A wire network of nine cells at flux 1/5 per square

· · 1 2 · ·
· 3 4 2 5 6
7 4 4 8 5 ·
· 4 9 · · ·

Equal digits mark the unit squares of one cell, and thin wires follow the cells' outlines. With f = 1/5 flux quanta per square, bound the lowest eigenvalue λ of (−i d/ds − a)², where a is the vector potential along a wire and junctions are Kirchhoff. In a superconductor, λ sets the Little–Parks shift of Tc.

Bounds are rounded outwards (lower ones down, upper ones up). Percentages come from the printed bounds.

From the picture's lower left corner, the junctions are at A(3, 4), B(2, 3), C(3, 3), D(4, 3), E(5, 3), F(1, 2), G(3, 2), H(4, 2), I(5, 2), J(1, 1), K(3, 1), L(4, 1), M(2, 0). A ring of length P whose flux is δ from an integer costs at least (2πδ/P)². Share out each wire's kinetic energy among rings:

cells enclosed | wires | P | flux | level | share | share×level ≥
1 | AB AC BC | 4 | 1/5 | π²/100 | 1/4 | 0.0246
2 | AC AD CG DH GH | 6 | 2/5 | 4π²/225 | 1/4 | 0.0438
3 | BF BF′ | 4 | 1/5 | π²/100 | 1/4 | 0.0246
5 | DE DH EI HL IL | 6 | 2/5 | 4π²/225 | 1/4 | 0.0438
6 | EI EI′ | 4 | 1/5 | π²/100 | 1/2 | 0.0493
7 | FJ FJ′ | 4 | 1/5 | π²/100 | 1/4 | 0.0246
8 | GH GK HL KL | 4 | 1/5 | π²/100 | 1/4 | 0.0246
9 | KM KM′ | 4 | 1/5 | π²/100 | 1/4 | 0.0246
1, 2, 4, 8 | AB AD BF DH FJ HL JM KL KM′ | 14 | 8/5 | 4π²/1225 | 1/2 | 0.0161
3, 4, 7, 9 | BC BF′ CG FJ′ GK JM KM | 12 | 7/5 | π²/225 | 1/2 | 0.0219

No wire's shares may exceed 1 in all, and each wire collects share×level from every ring through it. The phase θ is for later.

wire | cells beside it | ℓ | θ = 2πf∫x dy | share used | cost per probability
AB | 1 | 2 | −4π/5 | 3/4 | 0.0246 + 0.0161 = 0.0407
AC | 1, 2 | 1 | −6π/5 | 1/2 | 0.0246 + 0.0438 = 0.0684
AD | 2 | 2 | −8π/5 | 3/4 | 0.0438 + 0.0161 = 0.0599
BC | 1, 4 | 1 | 0 | 3/4 | 0.0246 + 0.0219 = 0.0465
BF | 3, 4 | 2 | −4π/5 | 3/4 | 0.0246 + 0.0161 = 0.0407
BF′ | 3 | 2 | −2π/5 | 3/4 | 0.0246 + 0.0219 = 0.0465
CG | 2, 4 | 1 | −6π/5 | 3/4 | 0.0438 + 0.0219 = 0.0657
DE | 5 | 1 | 0 | 1/4 | 0.0438
DH | 2, 5 | 1 | −8π/5 | 1 | 0.0438 + 0.0438 + 0.0161 = 0.1037
EI | 5, 6 | 1 | −2π | 3/4 | 0.0438 + 0.0493 = 0.0931
EI′ | 6 | 3 | −12π/5 | 1/2 | 0.0493
FJ | 4, 7 | 1 | −2π/5 | 3/4 | 0.0246 + 0.0161 = 0.0407
FJ′ | 7 | 3 | 0 | 3/4 | 0.0246 + 0.0219 = 0.0465
GH | 2, 8 | 1 | 0 | 1/2 | 0.0438 + 0.0246 = 0.0684
GK | 4, 8 | 1 | −6π/5 | 3/4 | 0.0246 + 0.0219 = 0.0465
HL | 5, 8 | 1 | −8π/5 | 1 | 0.0438 + 0.0246 + 0.0161 = 0.0845
IL | 5 | 2 | −2π | 1/4 | 0.0438
JM | 4 | 2 | −2π/5 | 1 | 0.0161 + 0.0219 = 0.0380
KL | 8 | 1 | 0 | 3/4 | 0.0246 + 0.0161 = 0.0407
KM | 9 | 2 | −6π/5 | 3/4 | 0.0246 + 0.0219 = 0.0465
KM′ | 4, 9 | 2 | −4π/5 | 3/4 | 0.0246 + 0.0161 = 0.0407

The cheapest wire bounds the whole, so λ ≥ 0.0380, set by JM. From above, London's trial state has constant modulus. If its phase winds (0, 1, 0, 1, 0, 0, 0, 0, 0) times around the cells, its loop currents 2πj obey Kirchhoff's equations, with lengths as resistances and winding − flux as the source:

4j₁ − j₂ − j₄ = −1/5
−j₁ + 6j₂ − j₄ − j₅ − j₈ = 1 − 2/5
4j₃ − 2j₄ = −1/5
−j₁ − j₂ − 2j₃ + 10j₄ − j₇ − j₈ − 2j₉ = 1 − 4/5
−j₂ + 6j₅ − j₆ − j₈ = −2/5
−j₅ + 4j₆ = −1/5
−j₄ + 4j₇ = −1/5
−j₂ − j₄ − j₅ + 4j₈ = −1/5
−2j₄ + 4j₉ = −1/5

Thus j ≈ (−0.03423, 0.07154, −0.05424, −0.00847, −0.07503, −0.06876, −0.05212, −0.05299, −0.05424), and Σj×(right side) ≈ 0.13456. Times 4π², over the total length 33, this gives λ ≤ 0.1610. The windings (0, 0, 0, 1, 1, 0, 0, 0, 0) give the next-lowest value, 0.1708.

Solving on each wire gives an exact count. The levels below k² number Σ⌊kℓ/π⌋ plus the negative pivots of the Hermitian matrix with diagonal Σ cot kℓ and off-diagonals −Σexp(iθ)/sin kℓ.

Here every kℓ is below π, so only the pivots count.

k | pivots, A to M | count
0.3451 | 5.20, 5.94, 4.79, 6.03, 4.71, 4.23, 6.21, 5.41, 1.79, 1.58, 6.22, 2.90, 0.0039 | 0
0.3452 | 5.20, 5.94, 4.79, 6.03, 4.71, 4.23, 6.21, 5.41, 1.79, 1.58, 6.21, 2.90, −2.8×10⁻⁵ | 1

The count gives 0.119094 ≤ λ ≤ 0.119164. The rings reach 32% of that upper bound, and London's exceeds it by 35%.

The three methods at this and other fields:

flux f | rings' bound, best shares | λ | London's bound | windings
1/16 | 0.0226 | 0.0496 to 0.0497 | 0.0525 | (0, 0, 0, 0, 0, 0, 0, 0, 0)
1/8 | 0.0385 | 0.0754 to 0.0755 | 0.0872 | (0, 0, 0, 1, 0, 0, 0, 0, 0)
3/16 | 0.0503 | 0.107 to 0.108 | 0.153 | (0, 1, 0, 1, 0, 0, 0, 0, 0)
1/5 | 0.0402 | 0.119094 to 0.119164 | 0.161 | (0, 1, 0, 1, 0, 0, 0, 0, 0)
1/4 | 0.0735 | 0.177 to 0.178 | 0.206 | (0, 1, 0, 1, 1, 0, 0, 0, 0)
3/8 | 0.0655 | 0.228 to 0.229 | 0.258 | (0, 1, 0, 2, 1, 0, 0, 0, 0)
1/2 | 0.0763 | 0.282 to 0.283 | 0.452 | (0, 1, 0, 2, 1, 0, 0, 1, 1)